Example 1. Bounds on the energy as the distance changes: BS⁺ at 1.56 Å (singlet), in cc-pVDZ

BS⁺, with its nuclei 1.56 Å apart along z. We keep 8 electrons in 26 localized RHF/cc-pVDZ orbitals, and freeze 12 core electrons. They are 4 filled, 4 empty valence and 18 outer. We vary the distance, and find the orbitals anew at each point.

At each point H is the Hamiltonian in those orbitals, defined by its integrals rounded to doubles, and E₀ is its lowest singlet energy, in this finite basis and not the continuum. Energies are in millihartree, measured from −421.74520 hartree. Hartree–Fock means the solution that our iterations reach, which need not be the lowest. Bounds are proved, rounding errors included, and other numbers are only computed. The bounds are rounded outwards, and the windows between them come from the printed numbers. A solve can stop short of its optimum, usually by under 0.1 millihartree, so two solves of the same program can differ slightly.

A lower bound L comes from a semidefinite program that writes H − L as a sum of squares, plus terms that vanish at this electron number and spin. The P, Q and G conditions supply the squares O†O in which O is a sum of terms a_p a_q (P), of terms a†_p a†_q (Q), or of terms a†_p a_q and a constant (G). The T2′ condition supplies (C + u)†(C + u) + (C + v)(C + v)†, whose three-body parts cancel. Here C is a sum of cubic terms a†_p a_q a_r, and u and v are sums of single annihilators. The T1 condition supplies C†C + CC† with C a sum of terms a_p a_q a_r. For a singlet, T1 and T2′ each split by the spin of C, into a doublet and a quartet part. The quartet part of T2′ has no u or v, so it is plain T2. The dual program minimizes the energy over one- and two-electron density matrices that give the vanishing terms a zero mean and no allowed square a negative one. No real state need have these relaxed density matrices. A square's mean is a quadratic form in its coefficients, so each condition says that this form's matrix has no negative eigenvalue. To write it, we normal-order the terms with respect to Hartree–Fock, and count distinct products of spin-orbital operators as orthonormal.

In the tables of lower bounds, each row adds its own conditions to P, Q and G. T2′ there means its doublet part. Some rows restrict the index triples pqr of C, but not u and v. Occupied means filled in Hartree–Fock, and outer orbitals are the empty ones beyond the valence shells. Before the bound comes the lowest eigenvalue of the added matrix at the relaxed density matrices of P, Q and G (in the last row, of T1 and the T2 quartet at those of T2′), in thousandths. A negative eigenvalue is a violation, and any above −0.05 is shown as 0. The charge is the net charge of S, from intrinsic atomic orbitals (built on a minimal ANO-RCC basis), with each outer orbital counted on its own atom.

Upper bounds come from selected-CI trial states of up to about a million determinants. For each state we try two or more choices of orbitals and starting point, suggested by a rough solve with the whole T2′ doublet, and keep the most promising. The number in brackets after each upper bound is the state's second-order perturbation correction, which estimates how far the bound is from the truth, unless the search has missed a lower state. Where a second-order correction has too many terms to sum, we estimate it from a random sample of them. After the rough solve, each solve starts near the trial state's density matrices or from an earlier solution, so a relaxed value that hardly affects the lower bound can stay too close to the trial state's.

To gauge the correlation, we look at some of the strongest pair excitations, which move both electrons of a filled orbital i to an empty one a. Each couples to Hartree–Fock by K = (ia|ia) and lies Δ above it, so mixing in that one alone changes the energy by Δ/2 − √(Δ²/4 + K²). We also test some standard approximations, for the same H, against the bounds, and round them towards the bounds. The Hartree–Fock and coupled-cluster equations have several solutions, and we give the ones that our iterations reach. Our Hartree–Fock solution need not be the lowest, and the approximations' errors depend on it. A leading U means that the method starts from unrestricted Hartree–Fock. Such a method mixes spins, so it may describe a lower state of another spin. We seek an unrestricted Hartree–Fock solution from ten random starts, go on with the most promising, and give it wherever it converges to more than 0.1 below the restricted one. We discard a search that doesn't converge, even if it has already gone far lower.

At 1.38 Å.
Hartree–Fock gives 47.1.
Pair excitations: πy(B–S) → πy*(B–S) has K = 98 and Δ = 691, which give −13.6; σ(B–S) → σ*(B–S) has K = 80 and Δ = 2536, which give −2.5.
Approximations: MP2 −130.5, CCSD −148.7, CCSD(T) −158.8.
The trial state has the natural occupations …, 1.92, 1.91, 0.07, 0.07, … and the charge 0.66, and gives E₀ ≤ −160.3 (−0.08).
conditions | T2′ triples | lowest eigenvalue | E₀ ≥ | window | relaxed charge
P, Q and G alone | 0 | – | −206.9 | 46.6 | 0.68
T1 | – | −13.6 | −201.6 | 41.3 | 0.68
T2 quartet | – | −11.4 | −192.9 | 32.6 | 0.69
T2′ with a repeated index | 1976 | −10.1 | −204.6 | 44.3 | 0.68
T2′ with at least one index occupied | 6928 | −31.7 | −166.3 | 6.0 | 0.67
T2′ in full | 17576 | −32.7 | −162.7 | 2.4 | 0.67
T2′, T1 and the T2 quartet | – | 0 | −162.7 | 2.4 | 0.67
Too high: MP2 by at least 29.8, CCSD by at least 11.6 and CCSD(T) by at least 1.5.

At 1.56 Å.
Hartree–Fock gives 0.0, and unrestricted −43.9 with ⟨S²⟩ = 1.04.
Pair excitations: πy(B–S) → πy*(B–S) has K = 97 and Δ = 586, which give −15.6; σ(B–S) → σ*(B–S) has K = 91 and Δ = 1942, which give −4.3.
Approximations: MP2 −198.0, CCSD −212.4, CCSD(T) −226.6, UMP2 −177.0, UCCSD −202.6, UCCSD(T) −208.6.
The trial state has the natural occupations …, 1.90, 1.88, 0.09, 0.09, … and the charge 0.58, and gives E₀ ≤ −228.5 (−0.10).
conditions | T2′ triples | lowest eigenvalue | E₀ ≥ | window | relaxed charge
P, Q and G alone | 0 | – | −283.9 | 55.4 | 0.63
T1 | – | −17.8 | −278.8 | 50.3 | 0.63
T2 quartet | – | −19.0 | −269.7 | 41.2 | 0.63
T2′ with a repeated index | 1976 | −15.3 | −281.5 | 53.0 | 0.63
T2′ with at least one index occupied | 6928 | −42.1 | −236.8 | 8.3 | 0.60
T2′ in full | 17576 | −45.7 | −231.7 | 3.2 | 0.59
T2′, T1 and the T2 quartet | – | 0 | −231.7 | 3.2 | 0.59
Too high: MP2 by at least 30.5, CCSD by at least 16.1, CCSD(T) by at least 1.9, UMP2 by at least 51.5, UCCSD by at least 25.9 and UCCSD(T) by at least 19.9.

At 1.80 Å.
Hartree–Fock gives 31.9, and unrestricted −58.5 with ⟨S²⟩ = 1.05.
Pair excitations: πy(B–S) → πy*(B–S) has K = 85 and Δ = 551, which give −12.8; σ(B–S) → σ*(B–S) has K = 90 and Δ = 1322, which give −6.1.
Approximations: MP2 −181.6, CCSD −196.0, CCSD(T) −215.3, UMP2 −195.1, UCCSD −222.3, UCCSD(T) −229.6.
The trial state has the natural occupations …, 1.90, 0.99, 0.99, 0.09, … and the charge 0.53, and gives E₀ ≤ −225.5 (−0.14).
conditions | T2′ triples | lowest eigenvalue | E₀ ≥ | window | relaxed charge
P, Q and G alone | 0 | – | −299.4 | 73.9 | 0.56
T1 | – | −17.3 | −294.6 | 69.1 | 0.56
T2 quartet | – | −13.3 | −284.2 | 58.7 | 0.56
T2′ with a repeated index | 1976 | −17.9 | −295.9 | 70.4 | 0.57
T2′ with at least one index occupied | 6928 | −60.0 | −242.6 | 17.1 | 0.55
T2′ in full | 17576 | −65.7 | −233.3 | 7.8 | 0.54
T2′, T1 and the T2 quartet | – | −0.6 | −233.3 | 7.8 | 0.54
Too high: MP2 by at least 43.9, CCSD by at least 29.5, CCSD(T) by at least 10.2, UMP2 by at least 30.4 and UCCSD by at least 3.2. Between the bounds or within 0.1 of them: UCCSD(T).

At 2.15 Å.
Hartree–Fock gives 87.4, and unrestricted −15.3 with ⟨S²⟩ = 1.08.
Pair excitations: σ(B–S) → pz(B) has K = 91 and Δ = 644, which give −12.6; σ(B–S) → px(B) has K = 78 and Δ = 616, which give −9.7.
Approximations: MP2 −86.0, CCSD −134.1, CCSD(T) −153.2, UMP2 −144.0, UCCSD −183.1, UCCSD(T) −191.2.
The trial state has the natural occupations …, 1.88, 0.99, 0.99, 0.10, … and the charge 0.44, and gives E₀ ≤ −184.4 (−0.15).
conditions | T2′ triples | lowest eigenvalue | E₀ ≥ | window | relaxed charge
P, Q and G alone | 0 | – | −264.2 | 79.8 | 0.50
T1 | – | −20.8 | −260.1 | 75.7 | 0.50
T2 quartet | – | −33.5 | −246.5 | 62.1 | 0.49
T2′ with a repeated index | 1976 | −26.2 | −257.5 | 73.1 | 0.50
T2′ with at least one index occupied | 6928 | −69.6 | −208.0 | 23.6 | 0.50
T2′ in full | 17576 | −77.8 | −194.1 | 9.7 | 0.46
T2′, T1 and the T2 quartet | – | −0.6 | −194.1 | 9.7 | 0.46
Too high: MP2 by at least 98.4, CCSD by at least 50.3, CCSD(T) by at least 31.2, UMP2 by at least 40.4 and UCCSD by at least 1.3. Between the bounds or within 0.1 of them: UCCSD(T).

At 2.60 Å.
Hartree–Fock gives 108.4, and unrestricted 0.4 with ⟨S²⟩ = 1.15.
Pair excitations: s(B) → pz(B) has K = 100 and Δ = 530, which give −18.2; s(B) → px(B) has K = 93 and Δ = 528, which give −15.9.
Approximations: MP2 −32.9, CCSD −93.0, CCSD(T) −107.4, UMP2 −117.6, UCCSD −172.7, UCCSD(T) −181.6.
The trial state has the natural occupations …, 1.84, 0.99, 0.99, 0.07, … and the charge 0.42, and gives E₀ ≤ −145.1 (−0.07).
conditions | T2′ triples | lowest eigenvalue | E₀ ≥ | window | relaxed charge
P, Q and G alone | 0 | – | −223.2 | 78.1 | 0.45
T1 | – | −23.4 | −220.1 | 75.0 | 0.45
T2 quartet | – | −29.9 | −204.1 | 59.0 | 0.44
T2′ with a repeated index | 1976 | −42.4 | −212.6 | 67.5 | 0.44
T2′ with at least one index occupied | 6928 | −67.8 | −174.2 | 29.1 | 0.44
T2′ in full | 17576 | −78.3 | −154.5 | 9.4 | 0.42
T2′, T1 and the T2 quartet | – | −4.4 | −154.5 | 9.4 | 0.42
Too low: UCCSD by at least 18.2 and UCCSD(T) by at least 27.1. Too high: MP2 by at least 112.2, CCSD by at least 52.1, CCSD(T) by at least 37.7 and UMP2 by at least 27.5.

At 3.10 Å.
Hartree–Fock gives 109.6, and unrestricted 10.1 with ⟨S²⟩ = 1.02.
Pair excitations: py(S) → pz(S) has K = 27 and Δ = −1, which give −27.5; s(B) → pz(B) has K = 100 and Δ = 500, which give −19.3.
Approximations: MP2 −23.2, CCSD −85.1, CCSD(T) −96.0, UMP2 −107.2, UCCSD −158.8, UCCSD(T) −166.7.
The trial state has the natural occupations …, 1.84, 0.99, 0.99, 0.07, … and the charge 0.25, and gives E₀ ≤ −129.7 (−0.02).
conditions | T2′ triples | lowest eigenvalue | E₀ ≥ | window | relaxed charge
P, Q and G alone | 0 | – | −202.6 | 72.9 | 0.36
T1 | – | −31.9 | −200.1 | 70.4 | 0.36
T2 quartet | – | −27.7 | −184.8 | 55.1 | 0.35
T2′ with a repeated index | 1976 | −58.0 | −190.8 | 61.1 | 0.35
T2′ with at least one index occupied | 6928 | −72.7 | −156.9 | 27.2 | 0.33
T2′ in full | 17576 | −78.3 | −138.6 | 8.9 | 0.31
T2′, T1 and the T2 quartet | – | −6.0 | −138.6 | 8.9 | 0.31
Too low: UCCSD by at least 20.2 and UCCSD(T) by at least 28.1. Too high: MP2 by at least 106.5, CCSD by at least 44.6, CCSD(T) by at least 33.7 and UMP2 by at least 22.5.

At 3.80 Å.
Hartree–Fock gives 106.1, and unrestricted 21.6 with ⟨S²⟩ = 1.02.
Pair excitations: px(S) → pz(S) has K = 27 and Δ = −11, which give −33.1; s(B) → pz(B) has K = 99 and Δ = 493, which give −19.1.
Approximations: MP2 −24.0, CCSD −85.2, CCSD(T) −92.8, UMP2 −91.6, UCCSD −143.2, UCCSD(T) −149.5.
The trial state has the natural occupations …, 1.84, 0.99, 0.99, 0.06, … and the charge 0.09, and gives E₀ ≤ −113.3 (−0.01).
conditions | T2′ triples | lowest eigenvalue | E₀ ≥ | window | relaxed charge
P, Q and G alone | 0 | – | −192.5 | 79.2 | 0.32
T1 | – | −35.2 | −190.9 | 77.6 | 0.33
T2 quartet | – | −23.9 | −175.3 | 62.0 | 0.32
T2′ with a repeated index | 1976 | −69.5 | −179.0 | 65.7 | 0.32
T2′ with at least one index occupied | 6928 | −77.8 | −146.3 | 33.0 | 0.31
T2′ in full | 17576 | −81.4 | −130.0 | 16.7 | 0.31
T2′, T1 and the T2 quartet | – | −10.6 | −129.9 | 16.6 | 0.31
Too low: UCCSD by at least 13.3 and UCCSD(T) by at least 19.6. Too high: MP2 by at least 89.3, CCSD by at least 28.1, CCSD(T) by at least 20.5 and UMP2 by at least 21.7.

The best bounds put the energy relative to 1.56 Å in these intervals.
point | at least | at most
1.38 Å | 65.8 | 71.4
1.80 Å | −4.8 | 6.2
2.15 Å | 34.4 | 47.3
2.60 Å | 74.0 | 86.6
3.10 Å | 89.9 | 102.0
3.80 Å | 98.6 | 118.4
They prove that the lowest of these points is 1.56 Å or 1.80 Å, but don't decide which.

Example 2. Bounds on the energy as the distance changes: OF⁻ at 1.45 Å (singlet), in cc-pVDZ

The definitions and methods carry over from above, with every symbol now referring to this example.

OF⁻, with its nuclei 1.45 Å apart along z. We keep 14 electrons in 26 localized RHF/cc-pVDZ orbitals, and freeze 4 core electrons. They are 7 filled, 1 empty valence and 18 outer. We vary the distance, and find the orbitals anew at each point.

Energies are in millihartree, measured from −174.13966 hartree.

In the tables of lower bounds, each row adds its own conditions to P, Q and G. Before the bound comes the lowest eigenvalue of the added matrix at the relaxed density matrices of P, Q and G, in thousandths. The charge is the net charge of F, from intrinsic atomic orbitals (built on a minimal ANO-RCC basis), with each outer orbital counted on its own atom.

Our Hartree–Fock solution need not be the lowest, and the approximations' errors depend on it.

At 1.28 Å.
Hartree–Fock gives 29.6.
Pair excitations: σ(O–F) → σ*(O–F) has K = 217 and Δ = 2231, which give −20.9; px(O) → outer px(O) has K = 160 and Δ = 2470, which give −10.3.
Approximations: MP2 −329.6, CCSD −339.3, CCSD(T) −344.6.
The trial state has the natural occupations …, 1.97, 1.95, 0.05, 0.02, … and the charge −0.28, and gives E₀ ≤ −344.8 (−0.82).
conditions | T2′ triples | lowest eigenvalue | E₀ ≥ | window | relaxed charge
P, Q and G alone | 0 | – | −436.4 | 91.6 | −0.27
T1 | – | −5.1 | −425.2 | 80.4 | −0.27
T2 quartet | – | −4.5 | −403.7 | 58.9 | −0.27
T2′ with q and r occupied | 1274 | −4.7 | −393.5 | 48.7 | −0.28
T2′ with at least two indices occupied | 3136 | −7.3 | −383.2 | 38.4 | −0.28
T2′ with no outer index | 512 | −2.1 | −436.2 | 91.4 | −0.27
T2′ in full | 17576 | −17.5 | −347.4 | 2.6 | −0.28
Too high: MP2 by at least 15.2, CCSD by at least 5.5 and CCSD(T) by at least 0.2.

At 1.45 Å.
Hartree–Fock gives 0.0.
Pair excitations: σ(O–F) → σ*(O–F) has K = 203 and Δ = 1642, which give −24.7; px(O) → outer px(O) has K = 160 and Δ = 2469, which give −10.3.
Approximations: MP2 −362.8, CCSD −374.4, CCSD(T) −381.5.
The trial state has the natural occupations …, 1.97, 1.93, 0.08, 0.02, … and the charge −0.34, and gives E₀ ≤ −382.0 (−0.69).
conditions | T2′ triples | lowest eigenvalue | E₀ ≥ | window | relaxed charge
P, Q and G alone | 0 | – | −473.9 | 91.9 | −0.33
T1 | – | −5.5 | −463.4 | 81.4 | −0.33
T2 quartet | – | −5.0 | −441.8 | 59.8 | −0.33
T2′ with q and r occupied | 1274 | −4.5 | −434.8 | 52.8 | −0.34
T2′ with at least two indices occupied | 3136 | −9.0 | −425.1 | 43.1 | −0.33
T2′ with no outer index | 512 | −2.9 | −473.6 | 91.6 | −0.33
T2′ in full | 17576 | −19.7 | −384.9 | 2.9 | −0.34
Too high: MP2 by at least 19.2, CCSD by at least 7.6 and CCSD(T) by at least 0.5.

At 1.70 Å.
Hartree–Fock gives 7.9, and unrestricted 0.0 with ⟨S²⟩ = 0.54.
Pair excitations: σ(O–F) → σ*(O–F) has K = 171 and Δ = 1277, which give −22.5; py(F) → outer py(F) has K = 182 and Δ = 3102, which give −10.6.
Approximations: MP2 −351.7, CCSD −369.0, CCSD(T) −379.1, UMP2 −341.5, UCCSD −368.2, UCCSD(T) −378.8.
The trial state has the natural occupations …, 1.96, 1.89, 0.12, 0.02, … and the charge −0.41, and gives E₀ ≤ −379.8 (−0.56).
conditions | T2′ triples | lowest eigenvalue | E₀ ≥ | window | relaxed charge
P, Q and G alone | 0 | – | −477.0 | 97.2 | −0.39
T1 | – | −5.3 | −465.2 | 85.4 | −0.38
T2 quartet | – | −6.1 | −444.7 | 64.9 | −0.39
T2′ with q and r occupied | 1274 | −4.5 | −443.2 | 63.4 | −0.39
T2′ with at least two indices occupied | 3136 | −14.5 | −433.3 | 53.5 | −0.39
T2′ with no outer index | 512 | −10.6 | −476.1 | 96.3 | −0.39
T2′ in full | 17576 | −27.5 | −383.3 | 3.5 | −0.41
Too high: MP2 by at least 28.1, CCSD by at least 10.8, CCSD(T) by at least 0.7, UMP2 by at least 38.3, UCCSD by at least 11.6 and UCCSD(T) by at least 1.0.

At 2.10 Å.
Hartree–Fock gives 44.7, and unrestricted 0.9 with ⟨S²⟩ = 0.93.
Pair excitations: s(O) → pz(O) has K = 139 and Δ = 1509, which give −12.7; py(F) → outer py(F) has K = 184 and Δ = 3028, which give −11.1.
Approximations: MP2 −299.7, CCSD −327.6, CCSD(T) −342.2, UMP2 −309.1, UCCSD −340.3, UCCSD(T) −350.2.
The trial state has the natural occupations …, 1.95, 1.85, 0.20, 0.02, … and the charge −0.45, and gives E₀ ≤ −342.2 (−0.44).
conditions | T2′ triples | lowest eigenvalue | E₀ ≥ | window | relaxed charge
P, Q and G alone | 0 | – | −456.9 | 114.7 | −0.44
T1 | – | −7.6 | −439.7 | 97.5 | −0.42
T2 quartet | – | −11.9 | −424.5 | 82.3 | −0.43
T2′ with q and r occupied | 1274 | −5.7 | −428.8 | 86.6 | −0.44
T2′ with at least two indices occupied | 3136 | −14.7 | −420.1 | 77.9 | −0.43
T2′ with no outer index | 512 | −14.8 | −455.2 | 113.0 | −0.44
T2′ in full | 17576 | −31.6 | −354.2 | 12.0 | −0.45
Too high: MP2 by at least 42.5, CCSD by at least 14.6, UMP2 by at least 33.1 and UCCSD by at least 1.9. Between the bounds or within 0.1 of them: CCSD(T) and UCCSD(T).

At 2.55 Å.
Hartree–Fock gives 76.0, and unrestricted 7.7 with ⟨S²⟩ = 0.99.
Pair excitations: py(O) → pz(O) has K = 38 and Δ = 51, which give −20.3; s(O) → pz(O) has K = 148 and Δ = 1439, which give −15.1.
Approximations: MP2 −251.0, CCSD −287.8, CCSD(T) −308.5, UMP2 −288.1, UCCSD −322.7, UCCSD(T) −333.0.
The trial state has the natural occupations …, 1.92, 1.81, 0.28, 0.02, … and the charge −0.45, and gives E₀ ≤ −304.3 (−0.34).
conditions | T2′ triples | lowest eigenvalue | E₀ ≥ | window | relaxed charge
P, Q and G alone | 0 | – | −447.1 | 142.8 | −0.45
T1 | – | −9.7 | −419.7 | 115.4 | −0.40
T2 quartet | – | −25.2 | −416.4 | 112.1 | −0.45
T2′ with q and r occupied | 1274 | −5.7 | −421.8 | 117.5 | −0.46
T2′ with at least two indices occupied | 3136 | −10.6 | −413.8 | 109.5 | −0.44
T2′ with no outer index | 512 | −6.5 | −446.1 | 141.8 | −0.45
T2′ in full | 17576 | −25.9 | −343.4 | 39.1 | −0.45
Too high: MP2 by at least 53.3, CCSD by at least 16.5 and UMP2 by at least 16.2. Between the bounds or within 0.1 of them: CCSD(T), UCCSD and UCCSD(T).

At 3.05 Å.
Hartree–Fock gives 94.8, and unrestricted 13.9 with ⟨S²⟩ = 1.00.
Pair excitations: px(O) → pz(O) has K = 39 and Δ = 20, which give −30.3; s(O) → pz(O) has K = 154 and Δ = 1411, which give −16.6.
Approximations: MP2 −218.8, CCSD −261.4, CCSD(T) −304.8, UMP2 −276.4, UCCSD −310.5, UCCSD(T) −321.1.
The trial state has the natural occupations …, 1.91, 1.72, 0.40, 0.02, … and the charge −0.37, and gives E₀ ≤ −278.0 (−0.26).
conditions | T2′ triples | lowest eigenvalue | E₀ ≥ | window | relaxed charge
P, Q and G alone | 0 | – | −448.4 | 170.4 | −0.45
T1 | – | −9.8 | −412.3 | 134.3 | −0.37
T2 quartet | – | −33.0 | −419.4 | 141.4 | −0.45
T2′ with q and r occupied | 1274 | −7.2 | −421.8 | 143.8 | −0.46
T2′ with at least two indices occupied | 3136 | −8.0 | −413.6 | 135.6 | −0.46
T2′ with no outer index | 512 | −6.8 | −447.7 | 169.7 | −0.45
T2′ in full | 17576 | −25.5 | −345.7 | 67.7 | −0.44
Too high: MP2 by at least 59.2, CCSD by at least 16.6 and UMP2 by at least 1.6. Between the bounds or within 0.1 of them: CCSD(T), UCCSD and UCCSD(T).

At 3.80 Å.
Hartree–Fock gives 103.6, and unrestricted 17.2 with ⟨S²⟩ = 1.00.
Pair excitations: py(O) → pz(O) has K = 40 and Δ = 8, which give −36.2; s(O) → pz(O) has K = 156 and Δ = 1400, which give −17.2.
Approximations: MP2 −204.3, CCSD −241.0, CCSD(T) −248.3, UMP2 −271.7, UCCSD −305.2, UCCSD(T) −316.3.
The trial state has the natural occupations …, 1.97, 1.00, 0.99, 0.02, … and the charge −0.01, and gives E₀ ≤ −263.8 (−0.44).
conditions | T2′ triples | lowest eigenvalue | E₀ ≥ | window | relaxed charge
P, Q and G alone | 0 | – | −454.1 | 190.3 | −0.45
T1 | – | −15.5 | −413.4 | 149.6 | −0.36
T2 quartet | – | −40.3 | −425.7 | 161.9 | −0.46
T2′ with q and r occupied | 1274 | −7.7 | −425.8 | 162.0 | −0.47
T2′ with at least two indices occupied | 3136 | −11.8 | −417.1 | 153.3 | −0.46
T2′ with no outer index | 512 | −10.0 | −453.5 | 189.7 | −0.45
T2′ in full | 17576 | −25.0 | −351.9 | 88.1 | −0.44
Too high: MP2 by at least 59.5, CCSD by at least 22.8 and CCSD(T) by at least 15.5. Between the bounds or within 0.1 of them: UMP2, UCCSD and UCCSD(T).

The best bounds put the energy relative to 1.45 Å in these intervals.
point | at least | at most
1.28 Å | 34.6 | 40.1
1.70 Å | −1.3 | 5.1
2.10 Å | 27.8 | 42.7
2.55 Å | 38.6 | 80.6
3.05 Å | 36.3 | 106.9
3.80 Å | 30.1 | 121.1
They prove that the lowest of these points is 1.45 Å or 1.70 Å, but don't decide which.

Example 3. Bounds on the energy as O–C changes: carbonyl selenide, in cc-pVDZ

The definitions and methods carry over from above, with every symbol now referring to this example.

Carbonyl selenide (COSe, SMILES O=C=[Se]). Its nuclei are fixed at these points, in Å:
O 0 0 2.143
C 0 0 0.989
Se 0 0 −0.679
We keep 16 electrons in 39 localized RHF/cc-pVDZ orbitals, and freeze 32 core electrons. They are 8 filled, 4 empty valence and 27 outer. We vary O–C, and find the orbitals anew at each point.

Energies are in millihartree, measured from −2512.56035 hartree.

In the tables of lower bounds, each row adds its own conditions to P, Q and G. Before the bound comes the lowest eigenvalue of the added matrix at the relaxed density matrices of P, Q and G (in the last row, of T1 and the T2 quartet at those of T2′), in thousandths. The charge is the net charge of O, from intrinsic atomic orbitals (built on a minimal ANO-RCC basis), with each outer orbital counted on its own atom.

Our Hartree–Fock solution need not be the lowest, and the approximations' errors depend on it.

At 1.15 Å.
Hartree–Fock gives 0.0.
Pair excitations: πx(O–C) → πx*(O–C–Se) has K = 121 and Δ = 1102, which give −13.1; σ(O–C) → σ*(O–C) has K = 170 and Δ = 3354, which give −8.6.
Approximations: MP2 −420.1, CCSD −423.7, CCSD(T) −443.2.
The trial state has the natural occupations …, 1.93, 1.93, 0.08, 0.08, … and the charge −0.22, and gives E₀ ≤ −430.8 (−12.5).
conditions | T2′ triples | lowest eigenvalue | E₀ ≥ | window | relaxed charge
P, Q and G alone | 0 | – | −583.5 | 152.7 | −0.18
T2′ with p empty and q and r occupied, or the reverse | 9672 | −27.6 | −536.0 | 105.2 | −0.18
T2′ with at least two indices occupied | 6464 | −29.4 | −525.5 | 94.7 | −0.18
T2′ with no outer index | 1728 | −24.4 | −574.2 | 143.4 | −0.18
T2′ in full | 59319 | −44.5 | −450.2 | 19.4 | −0.21
T2′, T1 and the T2 quartet | – | 0 | −450.2 | 19.4 | −0.21
Too high: MP2 by at least 10.7 and CCSD by at least 7.1. Between the bounds or within 0.1 of them: CCSD(T).

At 1.35 Å, where the nuclei that differ from the full geometry above are at O 0 0 2.339.
Hartree–Fock gives 69.8.
Pair excitations: σ(O–C) → σ*(O–C) has K = 187 and Δ = 2239, which give −15.5; πx(O–C) → πx*(O–C–Se) has K = 101 and Δ = 966, which give −10.4.
Approximations: MP2 −384.2, CCSD −378.8, CCSD(T) −405.1.
The trial state has the natural occupations …, 1.92, 1.92, 0.10, 0.10, … and the charge −0.28, and gives E₀ ≤ −391.2 (−14.7).
conditions | T2′ triples | lowest eigenvalue | E₀ ≥ | window | relaxed charge
P, Q and G alone | 0 | – | −554.6 | 163.4 | −0.21
T2′ with p empty and q and r occupied, or the reverse | 9672 | −29.8 | −511.9 | 120.7 | −0.21
T2′ with at least two indices occupied | 6464 | −34.2 | −499.0 | 107.8 | −0.22
T2′ with no outer index | 1728 | −31.1 | −543.8 | 152.6 | −0.22
T2′ in full | 59319 | −49.7 | −414.4 | 23.2 | −0.27
T2′, T1 and the T2 quartet | – | −0.2 | −414.4 | 23.2 | −0.27
Too high: MP2 by at least 7.0 and CCSD by at least 12.4. Between the bounds or within 0.1 of them: CCSD(T).

At 1.60 Å, where the nuclei that differ from the full geometry above are at O 0 0 2.589.
Hartree–Fock gives 186.7.
Pair excitations: σ(O–C) → σ*(O–C) has K = 176 and Δ = 1418, which give −21.5; πy(C–Se) → πy*(C–Se) has K = 90 and Δ = 665, which give −12.0.
Approximations: MP2 −266.0, CCSD −275.7, CCSD(T) −307.7.
The trial state has the natural occupations …, 1.91, 1.91, 0.13, 0.13, … and the charge −0.31, and gives E₀ ≤ −292.8 (−14.4).
conditions | T2′ triples | lowest eigenvalue | E₀ ≥ | window | relaxed charge
P, Q and G alone | 0 | – | −468.5 | 175.7 | −0.21
T2′ with p empty and q and r occupied, or the reverse | 9672 | −32.9 | −431.6 | 138.8 | −0.20
T2′ with at least two indices occupied | 6464 | −37.5 | −417.5 | 124.7 | −0.22
T2′ with no outer index | 1728 | −38.4 | −456.3 | 163.5 | −0.22
T2′ in full | 59319 | −57.5 | −321.1 | 28.3 | −0.28
T2′, T1 and the T2 quartet | – | −1.5 | −320.8 | 28.0 | −0.28
Too high: MP2 by at least 26.8 and CCSD by at least 17.1. Between the bounds or within 0.1 of them: CCSD(T).

At 1.95 Å, where the nuclei that differ from the full geometry above are at O 0 0 2.939.
Hartree–Fock gives 266.9, and unrestricted 238.4 with ⟨S²⟩ = 0.98.
Pair excitations: πy(C–Se) → πy*(C–Se) has K = 97 and Δ = 627, which give −14.7; s(O) → σ*(O–C) has K = 137 and Δ = 1566, which give −11.9.
Approximations: MP2 −125.3, CCSD −167.9, CCSD(T) −198.1, UMP2 −117.5, UCCSD −165.6, UCCSD(T) −192.3.
The trial state has the natural occupations …, 1.91, 1.85, 0.15, 0.13, … and the charge −0.30, and gives E₀ ≤ −184.6 (−15.0).
conditions | T2′ triples | lowest eigenvalue | E₀ ≥ | window | relaxed charge
P, Q and G alone | 0 | – | −375.9 | 191.3 | −0.17
T2′ with p empty and q and r occupied, or the reverse | 9672 | −40.5 | −350.8 | 166.2 | −0.15
T2′ with at least two indices occupied | 6464 | −43.9 | −330.7 | 146.1 | −0.18
T2′ with no outer index | 1728 | −65.1 | −360.1 | 175.5 | −0.18
T2′ in full | 59319 | −92.5 | −218.7 | 34.1 | −0.25
T2′, T1 and the T2 quartet | – | −2.5 | −217.7 | 33.1 | −0.25
Too high: MP2 by at least 59.3, CCSD by at least 16.7, UMP2 by at least 67.1 and UCCSD by at least 19.0. Between the bounds or within 0.1 of them: CCSD(T) and UCCSD(T).

At 2.35 Å, where the nuclei that differ from the full geometry above are at O 0 0 3.339.
Hartree–Fock gives 292.6, and unrestricted 226.9 with ⟨S²⟩ = 1.02.
Pair excitations: px(O) → pz(O) has K = 39 and Δ = 64, which give −18.4; s(O) → pz(O) has K = 151 and Δ = 1448, which give −15.6.
Approximations: MP2 −72.7, CCSD −114.2, CCSD(T) −136.7, UMP2 −112.5, UCCSD −155.3, UCCSD(T) −179.9.
The trial state has the natural occupations …, 1.88, 1.88, 0.23, 0.10, … and the charge −0.16, and gives E₀ ≤ −130.4 (−8.9).
conditions | T2′ triples | lowest eigenvalue | E₀ ≥ | window | relaxed charge
P, Q and G alone | 0 | – | −328.4 | 198.0 | −0.12
T2′ with p empty and q and r occupied, or the reverse | 9672 | −35.5 | −312.6 | 182.2 | −0.11
T2′ with at least two indices occupied | 6464 | −51.2 | −289.9 | 159.5 | −0.12
T2′ with no outer index | 1728 | −95.1 | −312.6 | 182.2 | −0.13
T2′ in full | 59319 | −123.3 | −171.4 | 41.0 | −0.16
T2′, T1 and the T2 quartet | – | −9.2 | −169.7 | 39.3 | −0.17
Too low: UCCSD(T) by at least 10.2. Too high: MP2 by at least 57.7, CCSD by at least 16.2 and UMP2 by at least 17.9. Between the bounds or within 0.1 of them: CCSD(T) and UCCSD.

At 2.90 Å, where the nuclei that differ from the full geometry above are at O 0 0 3.889.
Hartree–Fock gives 302.5, and unrestricted 218.9 with ⟨S²⟩ = 1.01.
Pair excitations: px(O) → pz(O) has K = 40 and Δ = 15, which give −33.2; s(O) → pz(O) has K = 155 and Δ = 1406, which give −16.9.
Approximations: MP2 −52.9, CCSD −99.3, CCSD(T) −120.9, UMP2 −116.0, UCCSD −160.3, UCCSD(T) −185.8.
The trial state has the natural occupations …, 1.91, 0.99, 0.99, 0.10, … and the charge 0.00, and gives E₀ ≤ −109.2 (−7.6).
conditions | T2′ triples | lowest eigenvalue | E₀ ≥ | window | relaxed charge
P, Q and G alone | 0 | – | −308.6 | 199.4 | −0.09
T2′ with p empty and q and r occupied, or the reverse | 9672 | −29.5 | −296.1 | 186.9 | −0.09
T2′ with at least two indices occupied | 6464 | −56.3 | −275.0 | 165.8 | −0.09
T2′ with no outer index | 1728 | −81.1 | −298.6 | 189.4 | −0.10
T2′ in full | 59319 | −108.3 | −166.3 | 57.1 | −0.11
T2′, T1 and the T2 quartet | – | −18.7 | −163.1 | 53.9 | −0.10
Too low: UCCSD(T) by at least 22.7. Too high: MP2 by at least 56.3 and CCSD by at least 9.9. Between the bounds or within 0.1 of them: CCSD(T), UMP2 and UCCSD.

The best bounds put the energy relative to 1.15 Å in these intervals.
point | at least | at most
1.35 Å | 16.4 | 59.0
1.60 Å | 110.0 | 157.4
1.95 Å | 213.1 | 265.6
2.35 Å | 261.1 | 319.8
2.90 Å | 267.7 | 341.0
They prove that 1.15 Å is the lowest of these points.